The order of the levels of a Coulomb-plus-square-root potential for charmonium

In the continuum in three dimensions, H = −0.625∇² + V(r), in GeV and GeV⁻¹, for two quarks of mass 1.6, with V(r) = −0.35/r + 0.7√r. A level's label starts with its number of radial nodes plus one. In what order do the lowest levels come, and how short a proof does each step have?

Bounds are rounded outwards (lower ones down, upper ones up), and each staircase's heights away from the curve that it bounds, sometimes with an extra margin. Gaps between levels come from the printed numbers.

At a fixed energy ε, w = √r times the radial function obeys w″ = Qw in the variable ln r, with Q = (ℓ + ½)² + 1.6r²(V − ε). By Sturm's theorem its zeros count the sector's levels below ε, and raising Q can only remove zeros. So a staircase above Q can prove that one level is below ε, and a staircase below Q that the next is above. The table lists consecutive levels from a validated integration, with the running number of states, not counting spin. It then gives the uncertified kinetic energy, the gap to the next level, between the middles of their intervals and relative to the lower one's kinetic energy, a separating ε, and the fewest steps found for the two staircases, with at most 60 each and round radii.

level | E between | states | ⟨T⟩ | gap | ε | steps
1s | 1.0189 and 1.0190 | 1 | 0.360 | 119% | 1.3 | 5 + 3
1p | 1.4476 and 1.4477 | 4 | 0.369 | 44% | 1.5 | 14 + 11
2s | 1.6089 and 1.6090 | 5 | 0.407 | 29% | 1.69 | 18 + 10
1d | 1.7287 and 1.7288 | 10 | 0.401 | 33% | 1.77 | 14 + 9
2p | 1.8609 and 1.8610 | 13 | 0.429 | 21% | 1.92 | 19 + 10
1f | 1.9509 and 1.9510 | 20 | 0.433 | 8.2% | – | none found
3s | 1.9866 and 1.9867 | 21 | 0.460 | 17% | 2.03 | 42 + 23
2d | 2.0634 and 2.0635 | 26 | 0.457 | 17% | 2.1 | 25 + 6
1g | 2.1393 and 2.1394 | 35 | 0.464 | – | – | –

Two of these pairs of staircases are written out below. On a step of height ±k², let a be k times its length in ln r. Then y = w′/w becomes k(y + k tanh a)/(k + y tanh a) for +k², and k(y − k tan a)/(k + y tan a) for −k². A finite first step starts w at y = k, and the last step adds a zero if it's entered with y < −k. A wall is an infinitely high step, which starts w at zero or ends the count. Each row gives the radius where a step ends, its height (proved in interval arithmetic), a, the new y and the zeros so far. The proof itself uses unrounded a and y.

For 1p < 1.5, Q = 2.25 − 0.56r − 2.4r² + 1.12r^(5/2), and a staircase above Q must give at least one zero:
r | height | a | y | zeros
0.74 | 2.26 | – | 1.503 | 0
1.1 | 1.05 | 0.4062 | 1.213 | 0
1.4 | 0.16 | 0.09646 | 0.9687 | 0
1.65 | −0.64 | 0.1314 | 0.7439 | 0
1.95 | −1.29 | 0.1897 | 0.4670 | 0
2.25 | −2.02 | 0.2034 | 0.1629 | 0
2.55 | −2.65 | 0.2038 | −0.1700 | 0
3.7 | −3.15 | 0.6607 | −1.674 | 0
4.2 | −1.94 | 0.1765 | −2.447 | 0
4.7 | 0.24 | 0.05510 | −3.338 | 0
5.3 | 4.3 | 0.2491 | −4.664 | 0
6.2 | 13.73 | 0.5812 | −7.990 | 0
8.2 | 51.94 | 2.015 | 14.80 | 1
∞ | wall | – | – | 1

For 2s > 1.5, Q = 0.25 − 0.56r − 2.4r² + 1.12r^(5/2), and a staircase below Q must give at most one zero:
r | height | a | y | zeros
0.14 | 0.13 | – | 0.3606 | 0
0.3 | −0.08 | 0.2156 | 0.2335 | 0
0.46 | −0.36 | 0.2565 | 0.06906 | 0
0.65 | −0.75 | 0.2994 | −0.1935 | 0
0.85 | −1.22 | 0.2963 | −0.5607 | 0
1.1 | −1.85 | 0.3507 | −1.246 | 0
1.5 | −2.91 | 0.5291 | −3.916 | 0
4.5 | −5.61 | 2.602 | −1.255 | 1
5.4 | −2.76 | 0.3029 | −2.323 | 1
6.7 | 3.13 | 0.3816 | −3.218 | 1
∞ | 18.9 | – | k ≈ 4.347 | 1

For 1d < 1.77, Q = 6.25 − 0.56r − 2.832r² + 1.12r^(5/2), and a staircase above Q must give at least one zero:
r | height | a | y | zeros
1.3 | 6.26 | – | 2.502 | 0
1.8 | 2.9 | 0.5542 | 1.931 | 0
2.15 | 0.94 | 0.1723 | 1.565 | 0
2.5 | −0.45 | 0.1012 | 1.210 | 0
2.85 | −1.78 | 0.1748 | 0.8399 | 0
3.2 | −2.99 | 0.2003 | 0.4450 | 0
3.6 | −4.02 | 0.2362 | −0.03563 | 0
4.9 | −4.92 | 0.6838 | −1.868 | 0
5.5 | −3.04 | 0.2014 | −2.847 | 0
6.1 | 0.39 | 0.06466 | −3.977 | 0
6.8 | 6.54 | 0.2778 | −5.674 | 0
7.8 | 19.9 | 0.6120 | −10.59 | 0
10.5 | 88.27 | 2.793 | 10.66 | 1
∞ | wall | – | – | 1

For 2p > 1.77, Q = 2.25 − 0.56r − 2.832r² + 1.12r^(5/2), and a staircase below Q must give at most one zero:
r | height | a | y | zeros
0.75 | 0.78 | – | 0.8832 | 0
1.15 | −0.56 | 0.3199 | 0.4567 | 0
1.5 | −1.88 | 0.3643 | −0.05867 | 0
1.9 | −3.47 | 0.4403 | −0.9505 | 0
2.45 | −5.6 | 0.6016 | −3.556 | 0
5.8 | −9.58 | 2.667 | −1.237 | 1
6.7 | −5.53 | 0.3392 | −2.538 | 1
8 | 1.5 | 0.2172 | −4.087 | 1
∞ | 19.26 | – | k ≈ 4.389 | 1